Eight electrons in a three-dimensional parabolic dot

N = 8 electrons have H = Σ½(pᵢ² + rᵢ²) + ΣV(rᵢⱼ) on ℝ³, in oscillator units, with V = 2/r for each of 28 pair distances r. This is Hooke's atom with ω = 1/4 in atomic units. E is the ground-state energy.

Bounds are rounded outwards (lower ones down, upper ones up), and the constants in the tangent and Onsager bounds in the safe direction. Gaps come from the printed numbers.

Filling shells gives 2 × 1.5 + 6 × 2.5 = 18 for V = 0, of which 16.5 is internal. Keeping fractions x of the internal kinetic energy and y of the trap leaves 16.5√(xy).

Tangent: convexity in r² gives 1/r ≥ 3/(2 × 2.85) − r²/(2 × 2.85³). Over 28 pairs that uses 8 × 2/2.85³ ≤ 0.69118 of the trap, so E ≥ 1.5 + 16.5√0.30882 + 84/2.85, at least 40.14.

Pairs: give them 0.7 of the kinetic energy and 0.91 of the trap, as 1.4p²/8 + 0.91r²/16 + 2/r each. Its levels are certified to be at least 1.3319 if even and 1.3848 if odd, and the Young diagram [2⁴] allows the most even pairs, (28 − 8)/2 = 10. So E ≥ 1.5 + 16.5√(0.3 × 0.09) + 10 × 1.3319 + 18 × 1.3848 ≥ 42.45. Giving them everything, as Hall and Post do, yields 42.56, which is better.

Onsager: centre a countercharge 8 on the centre of mass, ρ = 0, filling a ball of radius 2.85. Its potential is at least 12(1 − ρ²/24.3675)/2.85, and its self-energy is 38.4/2.85. Spreading each electron in a ball of radius 2.85/∛8 costs at most 0.9∛8/2.85. As field energy is positive, ΣV + 0.69118 × ½Σρᵢ² ≥ 2 × (20.210 − 5.053) up to rounding, so E ≥ 1.5 + 16.5√0.30882 + 30.314, at least 40.98.

From above, take the closed-shell determinant at internal frequency Ω. By relative quanta q, with 1/r in units of √(Ω/2π):
q | pairs | ⟨1/r⟩ | product
0 | 7 | 2 | 14.000
1 | 18 | 4/3 | 24.000
2 | 3 | 7/6 | 3.500
The sum is 41.500, so the energy is 1.5 + 8.25(Ω + 1/Ω) + 33.112√Ω, and Ω = 0.51 gives E ≤ 45.54.

Relative to the shift 45.54 − 18, the gaps are 20% for the tangent, 11% for pairs and 17% for Onsager, so 42.56 ≤ E ≤ 45.54.

For other N:
N | free | tangent point | tangent bound | radius | Onsager | Ω | upper
4 | 8 | 2.5 | 13.24 | 2.5 | 12.98 | 0.64 | 14.68
7 | 15.5 | 2.8 | 32.42 | 2.8 | 32.81 | 0.54 | 36.62
9 | 21.5 | 3 | 49.04 | 2.95 | 50.43 | 0.51 | 55.81
16 | 46 | 3.5 | 126.76 | 3.45 | 134.93 | 0.43 | 146.04